Critical couplings of the well r³/(1 + r)⁶, from Birman–Schwinger traces

In the continuum in three dimensions, H = −∇² − g v(r) (ħ = 1, mass ½), with v(r) = r³/(1 + r)⁶. Bound states with ℓ = 0 appear at couplings g₁ < g₂ < …. Bound the first two from the sums Tₙ = Σⱼ gⱼ⁻ⁿ, then repeat for v multiplied by 1/(1 + r)² and for v multiplied by r/(1 + r).

Bounds are rounded outwards (lower ones down, upper ones up). Percentages come from the printed numbers.

At zero energy the reduced radial function obeys f″ = −g v f. Starting from f(∞) = 1, it is regular when the Jost function D(g), its value at r = 0, vanishes. With y = 1 + r and f = Σ(−g)ⁿfₙ, f₀ = 1, the step from v fₙ to fₙ₊₁ turns y^(−p) into y^(2−p)/((p − 1)(p − 2)). With D = Σ(−g)ⁿdₙ:

v f₀ = 1/y³ − 3/y⁴ + 3/y⁵ − 1/y⁶
f₁ = 1/(2y) − 1/(2y²) + 1/(4y³) − 1/(20y⁴)
d₁ = 1/2 − 1/2 + 1/4 − 1/20 = 1/5 = 0.2
v f₁ = 1/(2y⁴) − 2/y⁵ + 13/(4y⁶) − 14/(5y⁷) + 7/(5y⁸) − 2/(5y⁹) + 1/(20y¹⁰)
f₂ = 1/(12y²) − 1/(6y³) + 13/(80y⁴) − 7/(75y⁵) + 1/(30y⁶) − 1/(140y⁷) + 1/(1440y⁸)
d₂ = 1/12 − 1/6 + 13/80 − 7/75 + 1/30 − 1/140 + 1/1440 = 641/50400 ≈ 0.01271825
v f₂ = 1/(12y⁵) − 5/(12y⁶) + 73/(80y⁷) − 1397/(1200y⁸) + 387/(400y⁹) − 1539/(2800y¹⁰) + 10859/(50400y¹¹) − 191/(3360y¹²) + 31/(3360y¹³) − 1/(1440y¹⁴)
f₃ = 1/(144y³) − 1/(48y⁴) + 73/(2400y⁵) − 1397/(50400y⁶) + 387/(22400y⁷) − 171/(22400y⁸) + 10859/(4536000y⁹) − 191/(369600y¹⁰) + 31/(443520y¹¹) − 1/(224640y¹²)
d₃ = 128111/324324000 ≈ 0.0003950093
d₄ ≈ 7.258079×10⁻⁶, d₅ ≈ 8.807584×10⁻⁸, d₆ ≈ 7.582902×10⁻¹⁰

Decimals are shown rounded, and later steps use unrounded values. D is the determinant Π(1 − g/gⱼ) of a positive kernel, so T₁ = d₁, T₂ = d₁T₁ − 2d₂, and so on by Newton's identities:

T₂ = 1/25 − 641/25200 = 367/25200 ≈ 0.01456349
T₃ = 367/126000 − 641/252000 + 128111/108108000 = 21001/13513500 ≈ 0.001554076
T₄ ≈ 0.0003108151 − 0.0001852222 + 0.00007900186 − 0.00002903231 ≈ 0.0001755625
T₅ ≈ 0.00002008884, T₆ ≈ 2.306158×10⁻⁶

Positivity means Tₙ^(−1/n) < g₁ < Tₙ₋₁/Tₙ. By Bonferroni's inequalities, the first zero of D cut off at order n is a lower bound for odd n and an upper one for even n. A validated node count gives 8.700630 < g₁ < 8.700631, and brackets give each printed bound's relative error, from the middle of that interval.

n | Tₙ^(−1/n) | Tₙ₋₁/Tₙ | zero at order n
1 | 5.00 (43%) | none | 5.00 (43%)
2 | 8.28 (4.8%) | 13.74 (58%) | none
3 | 8.633 (0.78%) | 9.38 (7.8%) | 8.16 (6.2%)
4 | 8.687 (0.16%) | 8.86 (1.8%) | 8.785 (0.97%)
5 | 8.6977 (0.034%) | 8.740 (0.45%) | 8.6946 (0.069%)
6 | 8.69998 (0.0075%) | 8.711 (0.12%) | 8.70098 (0.0040%)

Four traces also define a 2×2 Ritz problem, (T₁ − gT₂)(T₃ − gT₄) = (T₂ − gT₃)², or g² − 88.10145g + 696.9190 = 0. Its roots G₁ ≈ 8.7868 and G₂ ≈ 79.315 give g₁ ≤ 8.787, 1.8 times closer than T₃/T₄, and g₂ ≤ 79.4. Taking G₂⁻⁴ ≈ 2.53×10⁻⁸ out of T₄ raises that trace's bound from 8.68744 to g₁ ≥ 8.68775, which removes 2.4% of its error. Taking G₁⁻² ≈ 0.012952 out of T₂ gives g₂ ≥ 24.9, which is 21% below the node count's g₂ ≈ 31.540.

For v multiplied by 1/(1 + r)²:
v f₀ = 1/y⁵ − 3/y⁶ + 3/y⁷ − 1/y⁸
f₁ = 1/(12y³) − 3/(20y⁴) + 1/(10y⁵) − 1/(42y⁶)
d₁ = 1/12 − 3/20 + 1/10 − 1/42 = 1/105 ≈ 0.009523810
v f₁ = 1/(12y⁸) − 2/(5y⁹) + 4/(5y¹⁰) − 6/(7y¹¹) + 73/(140y¹²) − 6/(35y¹³) + 1/(42y¹⁴)
f₂ = 1/(504y⁶) − 1/(140y⁷) + 1/(90y⁸) − 1/(105y⁹) + 73/(15400y¹⁰) − 1/(770y¹¹) + 1/(6552y¹²)
d₂ = 1/504 − 1/140 + 1/90 − 1/105 + 73/15400 − 1/770 + 1/6552 = 41/1801800 ≈ 0.00002275502
v f₂ = 1/(504y¹¹) − 11/(840y¹²) + 97/(2520y¹³) − 167/(2520y¹⁴) + 487/(6600y¹⁵) − 1093/(19800y¹⁶) + 3577/(128700y¹⁷) − 2731/(300300y¹⁸) + 211/(120120y¹⁹) − 1/(6552y²⁰)
f₃ = 1/(45360y⁹) − 1/(8400y¹⁰) + 97/(332640y¹¹) − 167/(393120y¹²) + 487/(1201200y¹³) − 1093/(4158000y¹⁴) + 3577/(30888000y¹⁵) − 2731/(81681600y¹⁶) + 211/(36756720y¹⁷) − 1/(2240784y¹⁸)
d₃ = 317/13094581500 ≈ 2.420849×10⁻⁸
d₄ ≈ 1.450401×10⁻¹¹
T₂ = 1/11025 − 41/900900 = 19/420420 ≈ 0.00004519290
T₃ = 19/44144100 − 41/189189000 + 317/4364860500 = 1633/5703417720 ≈ 2.863196×10⁻⁷
T₄ ≈ 2.726853×10⁻⁹ − 1.028366×10⁻⁹ + 2.305570×10⁻¹⁰ − 5.801602×10⁻¹¹ ≈ 1.871028×10⁻⁹
Then g² − 1892.595g + 265465.7 = 0, so 152.049 ≤ g₁ ≤ 152.57 and, from T₂, 669 ≤ g₂ ≤ 1741.

For v multiplied by r/(1 + r):
v f₀ = 1/y³ − 4/y⁴ + 6/y⁵ − 4/y⁶ + 1/y⁷
f₁ = 1/(2y) − 2/(3y²) + 1/(2y³) − 1/(5y⁴) + 1/(30y⁵)
d₁ = 1/2 − 2/3 + 1/2 − 1/5 + 1/30 = 1/6 ≈ 0.1666667
v f₁ = 1/(2y⁴) − 8/(3y⁵) + 37/(6y⁶) − 41/(5y⁷) + 7/y⁸ − 4/y⁹ + 3/(2y¹⁰) − 1/(3y¹¹) + 1/(30y¹²)
f₂ = 1/(12y²) − 2/(9y³) + 37/(120y⁴) − 41/(150y⁵) + 1/(6y⁶) − 1/(14y⁷) + 1/(48y⁸) − 1/(270y⁹) + 1/(3300y¹⁰)
d₂ = 1/12 − 2/9 + 37/120 − 41/150 + 1/6 − 1/14 + 1/48 − 1/270 + 1/3300 = 7303/831600 ≈ 0.008781866
v f₂ = 1/(12y⁵) − 5/(9y⁶) + 611/(360y⁷) − 238/(75y⁸) + 1837/(450y⁹) − 6038/(1575y¹⁰) + 7583/(2800y¹¹) − 27511/(18900y¹²) + 246361/(415800y¹³) − 12349/(69300y¹⁴) + 4451/(118800y¹⁵) − 73/(14850y¹⁶) + 1/(3300y¹⁷)
f₃ = 1/(144y³) − 1/(36y⁴) + 611/(10800y⁵) − 17/(225y⁶) + 1837/(25200y⁷) − 3019/(56700y⁸) + 7583/(252000y⁹) − 2501/(189000y¹⁰) + 246361/(54885600y¹¹) − 12349/(10810800y¹²) + 4451/(21621600y¹³) − 73/(3118500y¹⁴) + 1/(792000y¹⁵)
d₃ = 107209/475675200 ≈ 0.0002253828
d₄ ≈ 3.416570×10⁻⁶
T₂ = 1/36 − 7303/415800 = 4247/415800 ≈ 0.01021405
T₃ = 4247/2494800 − 7303/4989600 + 107209/158558400 = 62167/67953600 ≈ 0.0009148448
T₄ ≈ 0.00015247414 − 0.00008969838 + 0.00003756380 − 0.00001366628 ≈ 0.00008667328
Then g² − 105.5211g + 995.9400 = 0, so 10.364 ≤ g₁ ≤ 10.479 and, from T₂, 30.0 ≤ g₂ ≤ 95.1.

In these two cases node counts give g₁ ≈ 152.099 and 10.379, and g₂ ≈ 799.00 and 37.974, so g₂/g₁ goes from 3.63 to 5.25 and 3.66. Bargmann's 1/T₁ now falls short of g₁ by 31% and 42%, and T₂^(−1/2) by 2.2% and 4.7%.